A wire network of seven cells at flux 1/2 per square

· 1 2 2 · ·
· 1 1 2 2 ·
3 4 1 1 5 6
3 · · 7 · ·

Equal digits mark the unit squares of one cell, and thin wires follow the cells' outlines. With f = 1/2 flux quanta per square, bound the lowest eigenvalue λ of (−i d/ds − a)², where a is the vector potential along a wire and junctions are Kirchhoff. In a superconductor, λ sets the Little–Parks shift of Tc.

Bounds are rounded outwards (lower ones down, upper ones up). Percentages come from the printed bounds.

From the picture's lower left corner, the junctions are at A(2, 4), B(1, 2), C(4, 2), D(5, 2), E(1, 1), F(2, 1), G(3, 1), H(4, 1), I(5, 1). A ring of length P whose flux is δ from an integer costs at least (2πδ/P)². Share out each wire's kinetic energy among rings:

cells enclosed | wires | P | flux | level | share | share×level ≥
1 | AB AC BF CH FG GH | 12 | 5/2 | π²/144 | 2/5 | 0.0274
4 | BE BF EF | 4 | 1/2 | π²/16 | 1/10 | 0.0616
5 | CD CH DI HI | 4 | 1/2 | π²/16 | 1/10 | 0.0616
6 | DI DI′ | 4 | 1/2 | π²/16 | 1/10 | 0.0616
7 | GH GH′ | 4 | 1/2 | π²/16 | 1/10 | 0.0616
1, 2 | AB AD BF CD CH FG GH | 14 | 9/2 | π²/196 | 1/10 | 0.0050
2, 5 | AC AD CH DI HI | 12 | 5/2 | π²/144 | 2/5 | 0.0274
3, 4 | BE′ BF EF | 8 | 3/2 | π²/64 | 2/5 | 0.0616
1, 2, 4, 5 | AB AD BE DI EF FG GH HI | 14 | 11/2 | π²/196 | 2/5 | 0.0201
1, 2, 4, 5, 6, 7 | AB AD BE DI′ EF FG GH′ HI | 18 | 13/2 | π²/324 | 1/10 | 0.0030

No wire's shares may exceed 1 in all, and each wire collects share×level from every ring through it. The phase θ is for later.

wire | cells beside it | ℓ | θ = 2πf∫x dy | share used | cost per probability
AB | 1 | 3 | −2π | 1 | 0.0274 + 0.0050 + 0.0201 + 0.0030 = 0.0555
AC | 1, 2 | 4 | −5π | 4/5 | 0.0274 + 0.0274 = 0.0548
AD | 2 | 5 | −9π | 1 | 0.0050 + 0.0274 + 0.0201 + 0.0030 = 0.0555
BE | 3, 4 | 1 | −π | 3/5 | 0.0616 + 0.0201 + 0.0030 = 0.0847
BE′ | 3 | 5 | π | 2/5 | 0.0616
BF | 1, 4 | 2 | −2π | 1 | 0.0274 + 0.0616 + 0.0050 + 0.0616 = 0.1556
CD | 2, 5 | 1 | 0 | 1/5 | 0.0616 + 0.0050 = 0.0666
CH | 1, 5 | 1 | −4π | 1 | 0.0274 + 0.0616 + 0.0050 + 0.0274 = 0.1214
DI | 5, 6 | 1 | −5π | 1 | 0.0616 + 0.0616 + 0.0274 + 0.0201 = 0.1707
DI′ | 6 | 3 | −6π | 1/5 | 0.0616 + 0.0030 = 0.0646
EF | 4 | 1 | 0 | 1 | 0.0616 + 0.0616 + 0.0201 + 0.0030 = 0.1463
FG | 1 | 1 | 0 | 1 | 0.0274 + 0.0050 + 0.0201 + 0.0030 = 0.0555
GH | 1, 7 | 1 | 0 | 1 | 0.0274 + 0.0616 + 0.0050 + 0.0201 = 0.1141
GH′ | 7 | 3 | π | 1/5 | 0.0616 + 0.0030 = 0.0646
HI | 5 | 1 | 0 | 1 | 0.0616 + 0.0274 + 0.0201 + 0.0030 = 0.1121

The cheapest wire bounds the whole, so λ ≥ 0.0548, set by AC. From above, London's trial state has constant modulus. If its phase winds (2, 2, 1, 1, 1, 0, 1) times around the cells, its loop currents 2πj obey Kirchhoff's equations, with lengths as resistances and winding − flux as the source:

12j₁ − 4j₂ − 2j₄ − j₅ − j₇ = 2 − 5/2
−4j₁ + 10j₂ − j₅ = 2 − 2
6j₃ − j₄ = 1 − 1
−2j₁ − j₃ + 4j₄ = 1 − 1/2
−j₁ − j₂ + 4j₅ − j₆ = 1 − 1/2
−j₅ + 4j₆ = −1/2
−j₁ + 4j₇ = 1 − 1/2

Thus j ≈ (0.00347, 0.01179, 0.02204, 0.13224, 0.10407, −0.09898, 0.12587), and Σj×(right side) ≈ 0.2288. Times 4π², over the total length 33, this gives λ ≤ 0.2738. The windings (2, 2, 1, 1, 1, 0, 0) give the next-lowest value, 0.2805.

Solving on each wire gives an exact count. The levels below k² number Σ⌊kℓ/π⌋ plus the negative pivots of the Hermitian matrix with diagonal Σ cot kℓ and off-diagonals −Σexp(iθ)/sin kℓ.

Here every kℓ is below π, so only the pivots count.

k | pivots, A to I | count
0.2943 | 1.34, 4.47, 5.89, 3.13, 1.08, 5.90, 5.40, 0.401, 0.793 | 0
0.2944 | 1.34, 4.46, 5.89, 3.12, 1.06, 5.89, 5.40, 0.299, −0.946 | 1

The count gives 0.086612 ≤ λ ≤ 0.086672. The rings reach 63% of that upper bound, and London's exceeds it by 216%.

The three methods at this and other fields:

flux f | rings' bound, best shares | λ | London's bound | windings
1/12 | 0.0254 | 0.0421 to 0.0422 | 0.0472 | (1, 0, 0, 0, 0, 0, 0)
1/6 | 0.0348 | 0.0672 to 0.0673 | 0.0784 | (1, 1, 0, 0, 0, 0, 0)
1/4 | 0.0480 | 0.0850 to 0.0851 | 0.161 | (2, 1, 1, 0, 0, 0, 0)
1/3 | 0.0266 | 0.101 to 0.102 | 0.198 | (2, 1, 1, 0, 0, 0, 0)
5/12 | 0.0356 | 0.0990 to 0.0991 | 0.256 | (2, 2, 1, 0, 0, 1, 0)
1/2 | 0.0561 | 0.086612 to 0.086672 | 0.274 | (2, 2, 1, 1, 1, 0, 1)